Thermal correlation of the spin-½ Heisenberg antiferromagnet in a field on the branched chain at T = 8

The infinite branched chain has sites A, B and C in each cell (x). The bonds are A–B, A–C, A–C(−1) and their translates, where a bare letter means cell 0. Each site has Pauli matrices σ = (X, Y, Z), and H is the sum of σᵢ·σⱼ over bonds and −Zᵢ over sites. Bound ⟨Z₁Z₂⟩, where spin 1 is on A and spin 2 is on B, in any equilibrium state at temperature T = 8 that has all of H's symmetries.

Bounds are rounded outwards (lower ones down, upper ones up), unless marked "about". Gaps come from the printed numbers.

In equilibrium no local operator a can lower the free energy, which gives the energy–entropy balance ⟨a†[H,a]⟩/T ≥ ⟨a†a⟩ ln(⟨a†a⟩/⟨aa†⟩). The right side is convex, and so at least its tangent (1 + t)⟨a†a⟩ − c⟨aa†⟩ whenever c ≥ eᵗ.

Number the nearby sites 3 = C, 4 = C(−1). Then [H, X₁] = −2iZ₁Y₂ + 2iY₁Z₂ − 2iZ₁Y₃ + 2iY₁Z₃ − 2iZ₁Y₄ + 2iY₁Z₄ − 2iY₁ and [H, Z₁] = −2iY₁X₂ + 2iX₁Y₂ − 2iY₁X₃ + 2iX₁Y₃ − 2iY₁X₄ + 2iX₁Y₄, and so on. Symmetry, with complex conjugation, reduces the averages needed below to m₁ = ⟨Z₁Z₂⟩, m₂ = ⟨Z₂⟩, m₃ = ⟨Z₁⟩, m₄ = ⟨X₁X₂⟩, m₅ = ⟨X₁X₃⟩, m₆ = ⟨X₁Z₂X₃⟩, m₇ = ⟨Z₁Z₃⟩, m₈ = ⟨Z₂Z₃⟩, m₉ = ⟨X₂X₃⟩, m₁₀ = ⟨Z₁Z₂Z₃⟩ and m₁₁ = ⟨Z₃⟩. Each inequality is scaled to whole numbers.

For a lower bound:
a = X₂ + iY₂ + Z₁X₂ + iZ₁Y₂ has ⟨a†a⟩ = 4 − 4m₁ − 4m₂ + 4m₃, ⟨aa†⟩ = 4 + 4m₁ + 4m₂ + 4m₃ and ⟨a†[H,a]⟩ = −16m₄ − 16m₅ + 16m₆, and with t = 1/2, c = 5/3 gives 1 + 19m₁ + 19m₂ + m₃ − 3m₄ − 3m₅ + 3m₆ ≥ 0.
a = X₂ − iY₂ − Z₁X₂ + iZ₁Y₂ has ⟨a†a⟩ = 4 − 4m₁ + 4m₂ − 4m₃, ⟨aa†⟩ = 4 + 4m₁ − 4m₂ − 4m₃ and ⟨a†[H,a]⟩ = 16 − 16m₁ + 16m₂ − 16m₃ − 16m₄ − 16m₅ − 16m₆, and with t = 1, c = 11/4 gives 5 + 17m₁ − 17m₂ − 5m₃ − 2m₄ − 2m₅ − 2m₆ ≥ 0.
a = X₂ − X₁ − iY₁Z₂ + iZ₁Y₂ has ⟨a†a⟩ = 4 − 4m₁ − 8m₄, ⟨aa†⟩ = 4 + 4m₁ and ⟨a†[H,a]⟩ = 16 − 16m₁ − 32m₄ − 16m₅ − 8m₇ + 8m₈ + 16m₉, and with t = 1, c = 11/4 gives 5 + 17m₁ + 12m₄ − 2m₅ − m₇ + m₈ + 2m₉ ≥ 0.
a = X₁ + X₁Z₂ + iY₁ + iY₁Z₂ has ⟨a†a⟩ = 4 − 4m₁ + 4m₂ − 4m₃, ⟨aa†⟩ = 4 + 4m₁ + 4m₂ + 4m₃ and ⟨a†[H,a]⟩ = −16m₄ − 16m₅ − 16m₆ − 16m₇ + 16m₈ − 16m₁₀ + 16m₁₁, and with t = 1, c = 11/4 gives 3 + 19m₁ + 3m₂ + 19m₃ − 2m₄ − 2m₅ − 2m₆ − 2m₇ + 2m₈ − 2m₁₀ + 2m₁₁ ≥ 0.
Added with weights 12, 14, 6, 3, these make 121 + 625m₁ − m₂ − m₃ + 2m₄ − 82m₅ + 2m₆ − 12m₇ + 12m₈ + 12m₉ − 6m₁₀ + 6m₁₁ ≥ 0. As no m exceeds 1 in size, m₁ ≥ −257/625, about −0.411.

For an upper bound:
a = X₂ + iY₂ − Z₁X₂ − iZ₁Y₂ has ⟨a†a⟩ = 4 + 4m₁ − 4m₂ − 4m₃, ⟨aa†⟩ = 4 − 4m₁ + 4m₂ − 4m₃ and ⟨a†[H,a]⟩ = −16 − 16m₁ + 16m₂ + 16m₃ − 16m₅ + 16m₆, and with t = 1/8, c = 17/15 gives −59 − 331m₁ + 331m₂ + 59m₃ − 60m₅ + 60m₆ ≥ 0.
a = X₂ − iY₂ + Z₁X₂ − iZ₁Y₂ has ⟨a†a⟩ = 4 + 4m₁ + 4m₂ + 4m₃, ⟨aa†⟩ = 4 − 4m₁ − 4m₂ + 4m₃ and ⟨a†[H,a]⟩ = −16m₅ − 16m₆, and with t = 1/4, c = 9/7 gives 1 − 71m₁ − 71m₂ + m₃ − 14m₅ − 14m₆ ≥ 0.
Added with weights 3, 14, these make −163 − 1987m₁ − m₂ + 191m₃ − 376m₅ − 16m₆ ≥ 0. As no m exceeds 1 in size, m₁ ≤ 421/1987, about 0.212.

Imposing this for every a on k connected sites, at 12 equally spaced t up to ±0.6875, with stationarity and positive density matrices on k + 1 sites, is a semidefinite program. Gaps are relative to the size of a 14-site cluster's uncertified −0.12.
k | shapes of k sites | unknown averages | m₁ ≥ | m₁ ≤ | gap | time
1 | 3 | 7 | −1.000 | 0.345 | 1121% | 0.1 s
2 | 2 | 23 | −0.188 | −0.066 | 102% | 0.2 s
3 | 3 | 76 | −0.162 | −0.088 | 62% | 5 s

At k = 3, the range is [−1.000, 1.000] without the balance inequalities, [−0.269, −0.082] with only the negative t, [−0.162, −0.077] with only the positive t, and [−0.164, −0.087] with four t up to ±0.5625. Leaving out stationarity gives [−0.164, −0.086]. At other temperatures, with the t spaced to suit, it is [−0.034, −0.029] at T = 32, [−0.072, −0.053] at T = 16, [−0.380, −0.104] at T = 4 and [−0.730, −0.070] at T = 2.